Electron capture from Be³⁺ (n = 4) into Na¹⁰⁺ (n = 9)

An electron in ℝ³ has H = −½Δ − 11/r_A − 4/r_B in atomic units, with A and B fixed R apart. In ξ = (r_A+r_B)/R and η = (r_B−r_A)/R, the level 12oσ of NaBe¹⁴⁺ has axial angular momentum m = 0, no node in ξ and 11 nodes in η, and 13qσ has one more in η (the names are those of the united atom). How close do their energies E come for 22 ≤ R ≤ 35?

Bounds are rounded outwards (lower ones down, upper ones up). Percentages and the tables' bounds on the gap come from the printed numbers.

A's n = 9 parabolic state with n₁ = 0, n₂ = 8 has E ≈ −121/162 − 4/R − 432/(11R²) − 407.0/R³, and B's n = 4 state with n₂ = 3 has E ≈ −1/2 − 11/R − 99/(2R²) − 429/(2R³). To order 1/R these uncertified curves meet at 7/(20/81) = 28.4, and with all their terms at 28.8. Their combinations have 8 + 3 = 11 or 12 nodes in η.

With E = −2p²/R², 2r_Ar_B(H−E) is the sum of X = −∂(ξ²−1)∂ + p²(ξ²−1) − 15Rξ on ξ > 1 and Y = −∂(1−η²)∂ + p²(1−η²) − 7Rη on |η| < 1. Both levels use X's lowest eigenvalue α, with Y's twelfth or 13th β. Those never coincide, so 12oσ and 13qσ can't cross. As α + β grows with p and vanishes at a level, the level is above a trial energy exactly when α + β > 0 there. On Laguerre and Legendre series, X and Y are diagonal plus a sum of squares. Dropping the squares beyond a cut gives exact floors under α and β, and zeroing the coefficients beyond it gives ceilings.
At R = 28.7 and p = 19.95, 12oσ has α ≤ −401.9 and β ≤ 400.8, so α + β ≤ −1.1, and 13qσ has α ≥ −402 and β ≥ 403, so α + β ≥ 1. In Y, 398.0(1−η²) − 200.9η crests at η = −0.25 with the value 423.4, 22.7 above 12oσ's β ≈ 400.7, so the electron has to tunnel from B to A.

At 28.7, cuts at N Laguerre and L Legendre terms give:
N | L | 12oσ | 13qσ | apart by at least | time
2 | 18 | [−2.57, −0.94] | [−2.26, −0.85] | overlap | 20 ms
2 | 20 | [−1.77, −0.96] | [−1.35, −0.89] | overlap | 20 ms
2 | 23 | [−1.20, −0.96] | [−1.18, −0.93] | overlap | 20 ms
3 | 26 | [−0.984, −0.967] | [−0.962, −0.957] | 0.005 | 20 ms
3 | 29 | [−0.9709, −0.9701] | [−0.9601, −0.9595] | 0.01 | 20 ms
4 | 32 | [−0.9703, −0.9702] | [−0.9597, −0.9596] | 0.0105 | 30 ms

From 22 to 35 the two trade places. The last column has each one's probability (uncertified) of being on B's side of the crest in Y's potential.
R | 12oσ | 13qσ | gap ≤ | on B
22 | [−1.151, −1.150] | [−1.052, −1.051] | 0.10 | 0.67, 0.34
25 | [−1.060, −1.059] | [−1.015, −1.014] | 0.046 | 0.69, 0.31
27.5 | [−0.995, −0.994] | [−0.978, −0.977] | 0.018 | 0.57, 0.42
28.7 | [−0.97028, −0.97027] | [−0.95964, −0.95963] | 0.0107 | 0.24, 0.75
30 | [−0.953, −0.952] | [−0.938, −0.937] | 0.016 | 0.03, 0.96
32 | [−0.932, −0.931] | [−0.905, −0.904] | 0.028 | <0.01, 0.99
35 | [−0.909, −0.908] | [−0.864, −0.863] | 0.046 | <0.01, >0.99

A table says nothing between its rows, but the product RE falls as R grows, by the virial theorem. So on a stretch [x, y] the gap is at least (y × 13qσ's floor at y − x × 12oσ's ceiling at x)/y. For instance,
on [33.4, 35], (33.4×0.92 − 35×0.864)/35 ≥ 0.0139;
on [32.2, 33.4], (32.2×0.93 − 33.4×0.884)/33.4 ≥ 0.0125;
on [31.29, 32.2], (31.29×0.938 − 32.2×0.902)/32.2 ≥ 0.00949;
on [28.73, 28.94], (28.73×0.9697 − 28.94×0.9557)/28.94 ≥ 0.00696;
on [28.52, 28.73], (28.52×0.9733 − 28.73×0.9592)/28.73 ≥ 0.00698;
on [28.29, 28.52], (28.29×0.9775 − 28.52×0.9626)/28.52 ≥ 0.00701;
on [23.1, 25.2], (23.1×1.116 − 25.2×1.012)/25.2 ≥ 0.0110;
on [22, 23.1], (22×1.15 − 23.1×1.04)/23.1 ≥ 0.0552.
19 stretches prove a gap of at least 0.00600, 43 stretches (1.5 s) prove 0.00980, and 101 stretches (3.4 s) prove 0.0105. So the least gap is in [0.0105, 0.0107], which fixes it to 1.9%; its top end is 2.1% of Be³⁺'s n = 4 binding energy.

The slopes of the two series differ by 7/R² + 20.5/R³ − 578/R⁴ = 0.00851 at R = 28.7. With that, Landau–Zener theory (no bound) gives even odds of capture in one passage at the radial speed π(0.0107)²/(2 ln 2 × 0.00851) = 0.030.